One biased qubit and two modes with transverse and quadrature coupling

With Pauli matrices X, Y, Z and untruncated oscillators a and b, in units of a's quantum,
H = 0.25X + 0.5Z + a†a + 0.5b†b + 0.5X(a + a†) + [0.8iYb† + h.c.].
Bound the ground energy E from below, by sums of squares and by constraints on the ground state's moments.

Bounds are rounded outwards (lower ones down, upper ones up). Gaps and percentages come from the printed numbers, unless stated otherwise.

H is real. A Ritz state with up to 16 quanta gives E ≤ −1.40472, which is S ≈ 0.846 below the uncoupled level at −0.559. Dropping the squares A†A with A = 0.5X + a and 0.5A†A with A = 1.6iY + b leaves −1.53 + 0.25X + 0.5Z, so E ≥ −2.0891, a gap of 0.81 S.

Any other squares A†A may be dropped too, if what remains acts on the qubit alone. Letting A combine a, a†, b, b† and qubit operators of the same symmetry gives −1.6600, closing 63% of that gap. Further terms in A, the best pair first, with the runners-up in brackets:
Zb and Zb†: −1.4761, 90% closed (in their place, the pair with Za would reach about −1.5199 and that with Xb −1.6280).
iYb and iYb†: −1.4555, 93% closed (in their place, the pair with Xb would reach about −1.4577 and that with Xa −1.4758).
Za and Za†: −1.4519, 93% closed (in their place, the pair with Xb would reach about −1.4551 and that with Xa −1.4552).

Pruned and rounded, such a certificate is H = R + Σ Qᵢⱼvᵢ†vⱼ, with Q positive semidefinite and given by its lower triangle:
v = (X, iY, Z, a, a†, b, b†, Zb, Zb†),
Q = [1.001; −0.266, 0.382; −0.071, 0.125, 0.045; 0.319, −0.057, 0.018, 0.961; 0.181, −0.057, −0.018, 0, 0.039; −0.024, 0.097, 0.033, −0.006, −0.006, 0.029; 0.024, −0.097, −0.033, 0.006, 0.006, −0.027, 0.029; 0.581, −0.057, −0.015, −0.002, 0.116, 0.016, −0.016, 0.416; −0.025, 0.057, 0.015, −0.116, 0.002, 0.016, −0.016, 0.027, 0.026].
Expanding reproduces H's terms with oscillators, for example:
Xa: 0.319 + 0.181 = 0.5
iYb: −0.581 − 0.025 − 0.097 − 0.097 = −0.8
a†a: 0.961 + 0.039 = 1
b†b: 0.029 + 0.029 + 0.416 + 0.026 = 0.5
b: −0.015 + 0.015 = 0
iYa: 0.057 − 0.057 = 0
Za: 0.018 − 0.018 = 0
Xb: −0.024 + 0.024 − 0.057 + 0.057 = 0
Zb: 0.033 − 0.033 = 0
ab: 0.006 − 0.006 = 0
What remains is R = −1.522, so E ≥ −1.522. This short version closes 83% of the first gap.

Allowing every A that is linear in the oscillators is the same as minimizing ⟨H⟩ over moments of degree 2 with all ⟨A†A⟩ ≥ 0, and gives −1.4516. An eigenstate also has ⟨[H, O]⟩ = 0, which that optimum violates. Of the most violated cases, these four gain most, with shares from unrounded bounds:
[H, iYb] = 0.8 + Xb − 0.5iYb − 0.5Zb − Zab − Za†b has the mean −0.14. Imposed alone, it closes 47% of what is left.
[H, Xb] = 0.8Z − 0.5Xb + iYb − 1.6(Zb² − Zb†b) has the mean −0.12. Imposed alone, it closes under 1% of what is left.
[H, Zb] = −0.8X − 0.5iYb − 0.5Zb − i(Yab + Ya†b) + 1.6(Xb² − Xb†b) has the mean 0.050. Imposed alone, it closes under 1% of what is left.
[H, iYa] = −0.5Z + Xa − iYa − 0.5Za − Za² − Za†a has the mean −0.0096. Imposed alone, it closes under 1% of what is left.
A ground state has ⟨O†[H, O]⟩ ≥ 0 as well, since O cannot lower its energy. The cases that limit the fourth moments are
O = a²: ⟨Xa†²a + 2a†²a²⟩ ≤ 0.
O = ab: ⟨0.8iYa†b†a + 0.5Xa†b†b + 1.5a†b†ab⟩ ≤ 0.
O = b²: ⟨1.6iYb†²b + b†²b²⟩ ≤ 0.

In the table O runs over the products whose commutator fits the degree, and ⟨Oᵢ†[H, Oⱼ]⟩ is a positive matrix.
constraints | moments | lower bound | gap/S | time
degree 2: squares | 32 | −1.4516 | 0.055 | 10 ms
and [H, O] | 32 | −1.4137 | 0.011 | 10 ms
and O†[H, O] | 32 | −1.4137 | 0.011 | 20 ms
degree 4: squares alone | 145 | −1.4516 | 0.055 | 70 ms
and O†[H, O] for O = a², ab, b² | 145 | −1.4147 | 0.012 | 40 ms
and [H, O] | 145 | −1.4070 | 0.0027 | 60 ms
and O†[H, O] | 145 | −1.40512 | 4.7e-4 | 0.1 s
Squares of degree 4 alone gain nothing, as their quartic terms cannot cancel. The solver's residuals are bounded with the ground state's ‖aᵏψ‖ ≤ 0.5ᵏ and ‖bᵏψ‖ ≤ 1.6ᵏ, which follow from taking those powers for O. Maximizing ⟨H⟩ under the last row's constraints gives E ≤ −1.3981 with no trial state.

With ⟨H⟩ held below the Ritz bound, the sixth row encloses these moments of the equal mixture of ground states:
moment | first row's optimum (uncertified) | proved
⟨X⟩ | −0.172 | [−0.17, −0.14]
⟨Z⟩ | −0.271 | [−0.26, −0.22]
⟨Xa⟩ | −0.122 | [−0.117, −0.107]
⟨iYb⟩ | 1.396 | [1.34, 1.42]
⟨a²⟩ | 0.061 | [0.053, 0.059]
⟨a†a⟩ | 0.026 | [0.017, 0.023]
⟨b†b⟩ | 2.114 | [2.02, 2.20]